Ising model on the trellis lattice, with J₁, J₂, J₂′, Y and h

The infinite trellis lattice has sites (0,0), (0,1), repeated with periods (2,0) and (1,2), with metric R² = x² + 3y². Each site has a spin σ = ±1, and H = Σ J σᵢσⱼ + Σ Y σᵢσⱼσₖσₗ − Σ h σᵢ, counting each pair once, with couplings labelled by symmetry class. Y acts on every image of the rectangle (0,0), (2,0), (0,1), (2,1) (1/2 per site).

class | R² | example | pairs per site
1 | 3 | (0,0) to (0,1) | 1/2
2 | 4 | (1,−1) to (0,0) | 1
2′ | 4 | (0,0) to (2,0) | 1

Bound the ground-state energy per site, E₀, for (J₁, J₂, J₂′, Y, h) = (6, −1, 4, 1, 14), (3, 1, 1, 1, 4) and (−8, 5, 1, −1, 2).

With spatial averages M = ⟨σ⟩, C = ⟨σᵢσⱼ⟩ and U = ⟨σᵢσⱼσₖσₗ⟩, the energy per site is E = (1/2)J₁C₁ + J₂C₂ + J₂′C₂′ + (1/2)YU − hM. An inequality that holds in every state of a small cluster can be averaged over all the cluster's symmetry images. That makes it a linear constraint on these moments in any configuration, periodic or not. Below, a, b, c, … are the values on a cluster's sites, in order, and brackets give the classes of their pairs. Each step adds a constraint that the last optimum violates, and minimizes E again. The steps were picked from a wider search, with the final certificate known.

For (6, −1, 4, 1, 14), E = −14M + 3C₁ − C₂ + 4C₂′ + (1/2)U. Term by term, E ≥ −45/2 at the moments (M, C₁, C₂, C₂′, U) = (1, −1, 1, −1, −1).
On the pair a (0,0), b (2,0) [in class 2′], L₁ = ⟨(1−a)(1−b)⟩ = 1 − 2M + C₂′ ≥ 0. It was −2 at the last optimum; now linear programming gives E ≥ −29/2 at (1, −1, 1, 1, −1).
On (0,0), (0,1) [in class 1], L₂ = ⟨(1−a)(1−b)⟩ = 1 − 2M + C₁ ≥ 0. It was −2; now E ≥ −17/2 at (1, 1, 1, 1, −1).
On the rectangle a (0,0), b (2,0), c (0,1), d (2,1), add these lines, whose means follow the arrows:
  −(ac + bd) → −2C₁
  abcd → U
Over 2⁴ states the least sum is −1, so L₃ = 1 − 2C₁ + U ≥ 0. It was −2, but (1/2, 0, 1, 0, −1) still reaches −17/2.
On (1,−1), (0,0), (2,0) [ab, ac in class 2; bc in 2′], ⟨(b+c−a)²⟩ = 3 − 4C₂ + 2C₂′ ≥ 1, as the sum is odd, so L₄ = 1 − 2C₂ + C₂′ ≥ 0. It was −1; now E ≥ −8 at (1/2, 0, 1/2, 0, −1).
The certificate is E + 8 = (7/2)L₁ + (7/2)L₂ + (1/4)L₃ + (1/2)L₄ + (1/4)(1 + U), in which no term is negative. From above, a search of periodic cells suggests σ = −1 only at (1,−1), (0,0), with periods (4,0), (2,4) (8-site cell). Per cell 2 of 4, 2 of 8 and 4 of 8 pairs are antiparallel, which matches the optimum, so E₀ = −8.
Relative to the ordering energy (a uniformly random configuration’s energy minus this one’s), 8, the gap went 181%, 81%, 6.3%, 6.3%, 0, and dropping one constraint reopens it to 81% (L₁), 81% (L₂), 6.3% (L₃) or 6.3% (L₄). For general couplings the multipliers are (J₂ + 2J₂′)/2 on L₁, (h − J₂ − 2J₂′)/2 on L₂, (h − J₁ − J₂ − 2J₂′)/4 on L₃, −J₂/2 on L₄ and (J₁ + J₂ + 2J₂′ + 2Y − h)/4 on (1 + U). Varying h alone, the proof holds for 13 ≤ h ≤ 15. Above 15 the structure is beaten by σ = +1 everywhere, with moments (1, 1, 1, 1, 1).

For (3, 1, 1, 1, 4), E = −4M + (3/2)C₁ + C₂ + C₂′ + (1/2)U. With L₁ to L₄, E ≥ −4 at (0, −1, −1, −1, −1).
On the sites of L₄, (a+b+c)² ≥ 1 gives L₅ = 1 + 2C₂ + C₂′ ≥ 0. It was −2; now E ≥ −3 at (1/2, 0, −1/2, 0, −1).
On (1,−1), (0,0) [in class 2], L₆ = ⟨(1−a)(1−b)⟩ = 1 − 2M + C₂ ≥ 0. It was −1/2, but (1/3, −1/3, −1/3, −1/3, −1) still reaches −3.
On the sites of L₃, add:
  ac + bd → 2C₁
  abcd → U
Over 2⁴ states the least sum is −1, so L₇ = 1 + 2C₁ + U ≥ 0. It was −2/3; now E ≥ −8/3 at (1/3, −1/3, −1/3, −1/3, −1/3).
The certificate is E + 8/3 = (5/6)L₁ + (1/2)L₂ + (1/6)L₅ + (2/3)L₆ + (1/2)L₇. Take σ = −1 only where 2x − y ≡ 0, 1 mod 6 (6-site cell). Per cell 2 of 3, 4 of 6 and 4 of 6 pairs are antiparallel, which matches the optimum, so E₀ = −8/3.
Relative to the ordering energy, 8/3, the gap went 50%, 13%, 13%, 0, and dropping one constraint reopens it to 31% (L₁), 13% (L₂), 13% (L₅), 13% (L₆) or 13% (L₇). As M = 1/3 − (1/6)L₁ + (1/6)L₅ − (1/3)L₆, any configuration within ε of E₀ has 1/3 − (1/2)ε ≤ M ≤ 1/3 + ε.

For (−8, 5, 1, −1, 2), E = −2M − 4C₁ + 5C₂ + C₂′ − (1/2)U. With L₁ to L₇, E ≥ −17/2 at (0, 1, −1, 1, 1).
The certificate is E + 17/2 = L₅ + L₆ + 4(1 − C₁) + 2(1 + C₂) + (1/2)(1 − U). Take σ = −1 only where x ≡ 0 mod 2 (4-site cell). Per cell 0 of 2, 4 of 4 and 0 of 4 pairs are antiparallel, which matches the optimum, so E₀ = −17/2.
Relative to the ordering energy, 17/2, dropping one constraint reopens the gap to 24% (L₅) or 24% (L₆). The simpler choice of σ = −1 only where y ≡ 1 mod 2 (2-site cell) has moments (0, −1, −1, 1, 1), so the certificate's nonzero term is 1 − C₁ = 2, and it lies 4·2 = 8 above the lower bound.

The searches whose results were kept took 0.4 s.